A two-dimensional exciton near a dielectric interface

At the distance d = 0.25 begins a medium with 3 times the permittivity, so v = 1/r − 0.5/√(r² + 0.25). In excitonic units the relative motion in the continuum plane has H = −½∇² + V, with V = −v. Enclose E, the second level with angular momentum m = 1.

Bounds are rounded outwards (lower ones down, upper ones up), and coefficients so as to raise the parabola. Gaps and percentages come from the printed numbers.

On radial functions, with measure r dr, H = −½(d²/dr² + (1/r)d/dr) + 0.5/r² + V. Near 0, v ≈ 1/r − 1, and far out v ≈ 0.5/r + 0.0625/r³. Since V ≥ −1/r, the Coulomb level with one node, n = 5/2, gives E ≥ −1²/(2·2.5²) = −2/25. V is concave in r², so it lies below the parabola −0.02344 + 0.000007633r² that touches at r = 32. Its frequency is ω = √0.000015266, so E ≤ −0.02344 + 4ω ≤ −0.00781.

Some values, each from the unrounded v:
r | r·v | V | parabola
0.5 | 0.646 | −1.29 | −0.0234
2 | 0.515 | −0.257 | −0.0234
4 | 0.504 | −0.126 | −0.0233
9 | 0.501 | −0.0556 | −0.0228
10 | 0.501 | −0.0501 | −0.0227
20 | 0.500 | −0.0250 | −0.0204
30 | 0.500 | −0.0167 | −0.0166
40 | 0.500 | −0.0125 | −0.0112
90 | 0.500 | −0.00556 | 0.0384

Temple's E ≥ ⟨H⟩ − variance/(ρ − ⟨H⟩) needs a floor ρ under all but two levels of m = 1. Counting nodes in a staircase below V gives ρ = −0.0107.

Lehmann's and Ritz's bounds from r (1 + (α − 2/3)r)exp(−αr), with a geometric sequence of α chosen afresh in each row. The moments (uncertified) are Ritz's, and the variance is that of the mixture with the highest Temple bound. Gaps are relative to the binding at the best upper bound.
functions | first α | ratio | ⟨r⟩ | ⟨v⟩ | variance | lower | upper | gap/binding | seconds, given the α
2 | 0.12 | 1.3 | 36.4 | 0.0160 | 2.5e-5 | −0.0219 | −0.0123 | 0.47 | 0.009
3 | 0.15 | 2 | 23.4 | 0.0320 | 4.8e-5 | −0.0247 | −0.0183 | 0.31 | 0.01
4 | 0.1 | 2 | 18.2 | 0.0401 | 2.3e-5 | −0.0218 | −0.0199 | 0.093 | 0.02
6 | 0.2 | 1.5 | 17.5 | 0.0420 | 7.3e-7 | −0.020569 | −0.020501 | 0.0033 | 0.02
9 | 0.2 | 1.5 | 17.5 | 0.0419 | 3.4e-8 | −0.0205054 | −0.0205027 | 1.3e-4 | 0.03
13 | 0.2 | 1.3 | 17.5 | 0.0419 | 9.6e-11 | −0.0205028511 | −0.0205028428 | 4.0e-7 | 0.05

So −0.0205028511 ≤ E ≤ −0.0205028428. Half of the variance comes from r < 14 with two functions, and from r < 6.4 with 13. Relative to the binding energy, the earlier lower bound falls short of the best upper one by 290% (Coulomb).

Some low levels:
m, level | parabola | lower | upper
0, 1 | −0.1335 | −1.276047 | −1.276046
1, 1 | −0.0312 | −0.057993 | −0.057989
0, 2 | −0.01389 | −0.073165 | −0.073164
2, 1 | −0.01389 | −0.020067 | −0.020066
1, 2 | −0.00781 | −0.020503 | −0.020502
0, 3 | −0.00498 | −0.023465 | −0.023463
So 2p lies at least 0.0151 above 2s, with which 1/r makes it degenerate. The first two s levels' upper bounds give binding energies in the ratio 17, against 9 for 1/r.